Rotating before bounding: the transverse-field Ising model on a tree of five sites

Each site has a spin ½ with Pauli matrices X, Y, Z, and a string is a product of these. Enclose the lowest eigenvalue E₀ of
  (a) H = 3Z₁Z₂ + 3Z₂Z₃ + 3Z₂Z₄ − 2Z₄Z₅ − 2X₁ − 2X₂ − 2X₃ − 5X₄ − 2X₅
  (b) H = −4Z₁Z₂ − 4Z₂Z₃ − 2Z₂Z₄ − Z₄Z₅ − 2X₁ − 2X₂ − 2X₃ − 2X₄ − 5X₅

Bounds, including intermediate ones, are rounded outwards (lower ones down, upper ones up). Percentages come from the rounded numbers as printed.

(a) A sum Σ aP of mutually anticommuting strings squares to Σ a², so it is at least −√(Σ a²). Splitting the terms into such groups,
  −2X₂ + 3Z₁Z₂ ≥ −√(4 + 9) = −√13
  −2X₃ + 3Z₂Z₃ ≥ −√(4 + 9) = −√13
  −5X₄ + 3Z₂Z₄ ≥ −√(25 + 9) = −√34
  −2X₅ − 2Z₄Z₅ ≥ −√(4 + 4) = −2√2
  −2X₁ ≥ −2
and E₀ ≥ −2 − 2√2 − 2√13 − √34 ≥ −17.8705.

A unitary U = exp(iθG/2) keeps the spectrum but changes this bound, so G and θ can be chosen to improve it. A string P that anticommutes with G becomes U†PU = cP + i·sPG, where c = cos θ and s = sin θ. G = Z₁Y₂ with c = 0.6, s = −0.8 sends
  3Z₁Z₂ → 1.8Z₁Z₂ − 2.4X₂, 3Z₂Z₃ → 1.8Z₂Z₃ − 2.4Z₁X₂Z₃, 3Z₂Z₄ → 1.8Z₂Z₄ − 2.4Z₁X₂Z₄, −2X₁ → −1.2X₁ + 1.6Y₁Y₂, −2X₂ → −1.2X₂ − 1.6Z₁Z₂
and gives H′ = 0.2Z₁Z₂ − 3.6X₂ + 1.8Z₂Z₃ − 2.4Z₁X₂Z₃ + 1.8Z₂Z₄ − 2.4Z₁X₂Z₄ − 2Z₄Z₅ − 1.2X₁ + 1.6Y₁Y₂ − 2X₃ − 5X₄ − 2X₅.
G = Y₄Z₅ with c = 0.96, s = 0.28 sends
  1.8Z₂Z₄ → 1.728Z₂Z₄ + 0.504Z₂X₄Z₅, −2.4Z₁X₂Z₄ → −2.304Z₁X₂Z₄ − 0.672Z₁X₂X₄Z₅, −2Z₄Z₅ → −1.92Z₄Z₅ − 0.56X₄, −5X₄ → −4.8X₄ + 1.4Z₄Z₅, −2X₅ → −1.92X₅ − 0.56Y₄Y₅
and gives H″ = 0.2Z₁Z₂ − 3.6X₂ + 1.8Z₂Z₃ − 2.4Z₁X₂Z₃ + 1.728Z₂Z₄ + 0.504Z₂X₄Z₅ − 2.304Z₁X₂Z₄ − 0.672Z₁X₂X₄Z₅ − 0.52Z₄Z₅ − 5.36X₄ − 1.2X₁ + 1.6Y₁Y₂ − 2X₃ − 1.92X₅ − 0.56Y₄Y₅.

Grouping again,
  −1.2X₁ + 0.2Z₁Z₂ ≥ −1.217
  −3.6X₂ + 1.6Y₁Y₂ + 1.8Z₂Z₃ ≥ −4.332
  −2X₃ − 2.4Z₁X₂Z₃ ≥ −3.125
  −5.36X₄ − 2.304Z₁X₂Z₄ + 1.728Z₂Z₄ − 0.56Y₄Y₅ ≥ −6.111
  −1.92X₅ − 0.672Z₁X₂X₄Z₅ + 0.504Z₂X₄Z₅ − 0.52Z₄Z₅ ≥ −2.16
so E₀ ≥ −16.945.

For an upper bound, use the original H and start from the state with X₁ = X₂ = X₃ = X₄ = X₅ = 1. Apply U in turn for
  G = Y₂Z₃, c₁ = 4/5, s₁ = −3/5
  G = Y₁Z₂, c₂ = 4/5, s₂ = −3/5
  G = Z₂Y₄, c₃ = 12/13, s₃ = −5/13
  G = Z₄Y₅, c₄ = 24/25, s₄ = 7/25
Only products of the fixed strings have nonzero means in the starting state, so ⟨Z₁Z₂⟩ = s₂ = −3/5, ⟨Z₂Z₃⟩ = s₁ = −3/5, ⟨Z₂Z₄⟩ = s₃ = −5/13, ⟨Z₄Z₅⟩ = s₄ = 7/25, ⟨X₁⟩ = c₂ = 4/5, ⟨X₂⟩ = c₁c₂c₃ = 192/325, ⟨X₃⟩ = c₁ = 4/5, ⟨X₄⟩ = c₃c₄ = 288/325, ⟨X₅⟩ = c₄ = 24/25. This gives ⟨H⟩ = 3·(−3/5) + 3·(−3/5) + 3·(−5/13) − 2·(7/25) − 2·(4/5) − 2·(192/325) − 2·(4/5) − 5·(288/325) − 2·(24/25) = −1043/65 ≤ −16.0461.

Hence −16.945 ≤ E₀ ≤ −16.0461, a gap of 5.6% of the trial energy's depth below the spectrum's mean (at 0). Numerically (uncertified) E₀ ≈ −16.2381, so the lower bound has 79% of the slack.

(b) Grouping the terms,
  −2X₂ − 4Z₁Z₂ ≥ −√(4 + 16) = −2√5
  −2X₃ − 4Z₂Z₃ ≥ −√(4 + 16) = −2√5
  −2X₄ − 2Z₂Z₄ ≥ −√(4 + 4) = −2√2
  −5X₅ − Z₄Z₅ ≥ −√(25 + 1) = −√26
  −2X₁ ≥ −2
and E₀ ≥ −2 − 2√2 − 4√5 − √26 ≥ −18.8718.

G = Y₁Z₂ with c = 0.96, s = −0.28 sends
  −4Z₁Z₂ → −3.84Z₁Z₂ + 1.12X₁, −2X₁ → −1.92X₁ − 0.56Z₁Z₂, −2X₂ → −1.92X₂ + 0.56Y₁Y₂
and gives H′ = −4.4Z₁Z₂ − 0.8X₁ − 4Z₂Z₃ − 2Z₂Z₄ − Z₄Z₅ − 1.92X₂ + 0.56Y₁Y₂ − 2X₃ − 2X₄ − 5X₅.

Grouping again,
  −0.8X₁ + 0.56Y₁Y₂ ≥ −0.977
  −1.92X₂ − 4.4Z₁Z₂ ≥ −4.801
  −2X₃ − 4Z₂Z₃ ≥ −4.473
  −2X₄ − 2Z₂Z₄ ≥ −2.829
  −5X₅ − Z₄Z₅ ≥ −5.1
so E₀ ≥ −18.18.

For an upper bound, use the original H and start from the state with X₁ = X₂ = X₃ = X₄ = X₅ = 1. Apply U in turn for
  G = Y₂Z₃, c₁ = 21/29, s₁ = 20/29
  G = Y₁Z₂, c₂ = 3/5, s₂ = 4/5
  G = Z₂Y₄, c₃ = 4/5, s₃ = 3/5
Then ⟨Z₁Z₂⟩ = s₂ = 4/5, ⟨Z₂Z₃⟩ = s₁ = 20/29, ⟨Z₂Z₄⟩ = s₃ = 3/5, ⟨Z₄Z₅⟩ = 0, ⟨X₁⟩ = c₂ = 3/5, ⟨X₂⟩ = c₁c₂c₃ = 252/725, ⟨X₃⟩ = c₁ = 21/29, ⟨X₄⟩ = c₃ = 4/5, ⟨X₅⟩ = 1. This gives ⟨H⟩ = −4·(4/5) − 4·(20/29) − 2·(3/5) − 2·(3/5) − 2·(252/725) − 2·(21/29) − 2·(4/5) − 5 ≤ −17.1020.

Hence −18.18 ≤ E₀ ≤ −17.1020, a gap of 6.3% of the trial energy's depth below the spectrum's mean (at 0). Numerically E₀ ≈ −17.3814, so the lower bound has 74% of the slack.